A ground-state bootstrap for a spin-½ chain with YXY, YZY and YY terms

Each site n ∈ ℤ has a spin ½, with Pauli matrices Xₙ, Yₙ, Zₙ, and

H = Σₙ [−YₙXₙ₊₁Yₙ₊₂ + 2 YₙZₙ₊₁Yₙ₊₂ + YₙYₙ₊₁].

Without a trial state, bound ⟨YₙYₙ₊₁⟩ and the energy per site, e, in every translation-invariant ground state.

Bounds are rounded outwards (lower ones down, upper ones up). Widths and percentages come from the printed bounds.

A ground state is stationary and no local operator A can lower its energy, so ⟨[H, A]⟩ = 0 and ⟨A†[H, A]⟩ ≥ 0. Here

[H, Xₙ] = 2i(−Yₙ₋₁Zₙ − ZₙYₙ₊₁ + Yₙ₋₂Xₙ₋₁Zₙ − 2Yₙ₋₂Zₙ₋₁Zₙ + 2Yₙ₋₁YₙYₙ₊₁ + ZₙXₙ₊₁Yₙ₊₂ − 2ZₙZₙ₊₁Yₙ₊₂),
[H, Yₙ] = 2i(−2Yₙ₋₁XₙYₙ₊₁ − Yₙ₋₁ZₙYₙ₊₁),
[H, Zₙ] = 2i(Yₙ₋₁Xₙ + XₙYₙ₊₁ − Yₙ₋₂Xₙ₋₁Xₙ + 2Yₙ₋₂Zₙ₋₁Xₙ + Yₙ₋₁YₙYₙ₊₁ − XₙXₙ₊₁Yₙ₊₂ + 2XₙZₙ₊₁Yₙ₊₂).

A semidefinite program over locally translation-invariant density matrices on four spins gives only ⟨YₙYₙ₊₁⟩ ≥ −1. Each line adds one equation, or the real part of one inequality, rescaled and with its strings translated to the origin. It was picked for its gain and brevity, from up to 12 violated ones tried at that step. Its value at the previous optimum and the program's new bound follow.
- A = X₁Y₂: ⟨Z₁ − 2Y₁Y₂ + Y₁Z₂Y₃ − Y₁X₂Z₃Y₄ + 2Y₁Z₂Z₃Y₄⟩ = 0 (was 2.00), and now ⟨YₙYₙ₊₁⟩ ≥ −0.783.
- A = 2Y₁ + Z₁Y₂: ⟨Z₁ + Y₁Y₂ + 3Y₁X₂Y₃ − 4Y₁Z₂Y₃ − Y₁X₂Z₃Y₄ + 2Y₁Z₂Z₃Y₄⟩ ≥ 0 (was −1.30), and now ⟨YₙYₙ₊₁⟩ ≥ −0.750.
- A = Z₁Y₂: ⟨X₁ + Y₁Y₂ + Y₁X₂Y₃ − Y₁X₂X₃Y₄ + 2Y₁Z₂X₃Y₄⟩ = 0 (was −0.66), and now ⟨YₙYₙ₊₁⟩ ≥ −0.729.
- A = 2Y₁ − X₁Y₂ + Z₁Y₂: ⟨2X₁ − 2Z₁ − 2Y₁Y₂ − 3Y₁X₂Y₃ + 11Y₁Z₂Y₃ − 2Y₁X₂X₃Y₄ + 2Y₁X₂Z₃Y₄ + 4Y₁Z₂X₃Y₄ − 4Y₁Z₂Z₃Y₄⟩ ≤ 0 (was 0.62), and now ⟨YₙYₙ₊₁⟩ ≥ −0.718.

Starting afresh from ⟨YₙYₙ₊₁⟩ ≤ 1:
- A = X₁ − iY₁ + 2iZ₁Y₂: ⟨2Z₁ + 14Y₁Y₂ + 8Y₁Y₃ − 11Y₁X₂Y₃ + 18Y₁Z₂Y₃ − 4Y₁X₂Y₄ + 8Y₁Z₂Y₄ − 2Y₁X₂Z₃Y₄ + 4Y₁Z₂Z₃Y₄⟩ ≤ −4 (was 22.00), and now ⟨YₙYₙ₊₁⟩ ≤ 0.675.
- A = Y₁X₂: ⟨Z₁ − 2Y₁Y₂ + Y₁Z₂Y₃ − Y₁Z₂X₃Y₄ + 2Y₁Z₂Z₃Y₄⟩ = 0 (was −2.82), and now ⟨YₙYₙ₊₁⟩ ≤ 0.475.
- A = Y₁Z₂: ⟨X₁ + Y₁Y₂ + Y₁X₂Y₃ − Y₁X₂X₃Y₄ + 2Y₁X₂Z₃Y₄⟩ = 0 (was 1.76), and now ⟨YₙYₙ₊₁⟩ ≤ 0.396.
- A = Y₁ + X₁Y₂ − 2Z₁Y₂: ⟨X₁ − 2Z₁ − 15Y₁Y₂ + 7Y₁X₂Y₃ − 14Y₁Z₂Y₃ − Y₁X₂X₃Y₄ + 2Y₁X₂Z₃Y₄ + 2Y₁Z₂X₃Y₄ − 4Y₁Z₂Z₃Y₄⟩ ≥ 0 (was −3.29), and now ⟨YₙYₙ₊₁⟩ ≤ 0.334.

Starting afresh from e ≤ 2.356:
- A = 3X₁ + iZ₁Y₂: ⟨10Y₁Y₂ + 3Y₁Y₃ − 10Y₁X₂Y₃ + 28Y₁Z₂Y₃ − 3Y₁X₂Y₄ + 6Y₁Z₂Y₄⟩ ≤ −3 (was 32.21), and now e ≤ 0.330.
- A = 3X₁X₂ + Z₁Z₂: ⟨10Y₁Y₂ − 6Y₁Y₃ − 19Y₁X₂Y₃ + 22Y₁Z₂Y₃ + 3Y₁X₂Y₄ − 6Y₁Z₂Y₄ + 3Y₁X₃Y₄ − 6Y₁Z₃Y₄⟩ ≤ 0 (was 13.98), and now e ≤ 0.119.
- A = 2Z₂ − 2iY₁X₂ + iY₁Z₂: ⟨9Y₁Y₂ + 4Y₁Y₃ − 5Y₁X₂Y₃ + 17Y₁Z₂Y₃ − 4Y₁X₃Y₄ + 8Y₁Z₃Y₄⟩ ≤ −4 (was 7.37), and now e ≤ −0.099.

The state may be averaged over complex conjugation and over the Pauli strings that commute with H, which settles many equations. With the remaining ones that fit the window (for single strings A within it), and the inequalities of all A on k adjacent spins, the bounds are as follows. Widths are those of e, relative to the estimate |e| ≈ 2.34934 from the trial state below.

spins | k | equations | ⟨YₙYₙ₊₁⟩ | e | width / |e| | time
3 | 1 | 1 | −0.879 to 0.760 | −2.373 to 0.001 | 101% | 0.06 s
4 | 2 | 6 | −0.697 to 0.311 | −2.356 to −0.317 | 87% | 0.1 s
5 | 3 | 32 | −0.240 to −0.219 | −2.3514 to −2.3473 | 0.17% | 2 s
6 | 3 | 144 | −0.2338 to −0.2257 | −2.3501 to −2.3486 | 0.064% | 29 s

A matrix-product state of bond dimension 16 has ⟨YₙYₙ₊₁⟩ = −0.2297 and proves e ≤ −2.34934. On five spins:

conditions | ⟨YₙYₙ₊₁⟩
equations only | −0.687 to 0.687
equations, k = 1 | −0.687 to 0.457
equations, k = 2 | −0.662 to 0.264
equations, k = 3 | −0.240 to −0.219
e ≤ −2.34934 only | −0.274 to −0.206
equations, k = 3, e ≤ −2.34934 | −0.240 to −0.228

The interval from commutators, of width 0.021, is 3.2 times narrower than the one from the trial energy, of width 0.068. On five spins positivity alone gives e ≥ −2.3514, and commutators add nothing to these digits. Without a trial state, the best bounds are −0.2338 ≤ ⟨YₙYₙ₊₁⟩ ≤ −0.2257 and −2.3501 ≤ e ≤ −2.3486. They come from the first table's row for six spins. The programs' certificates are not printed.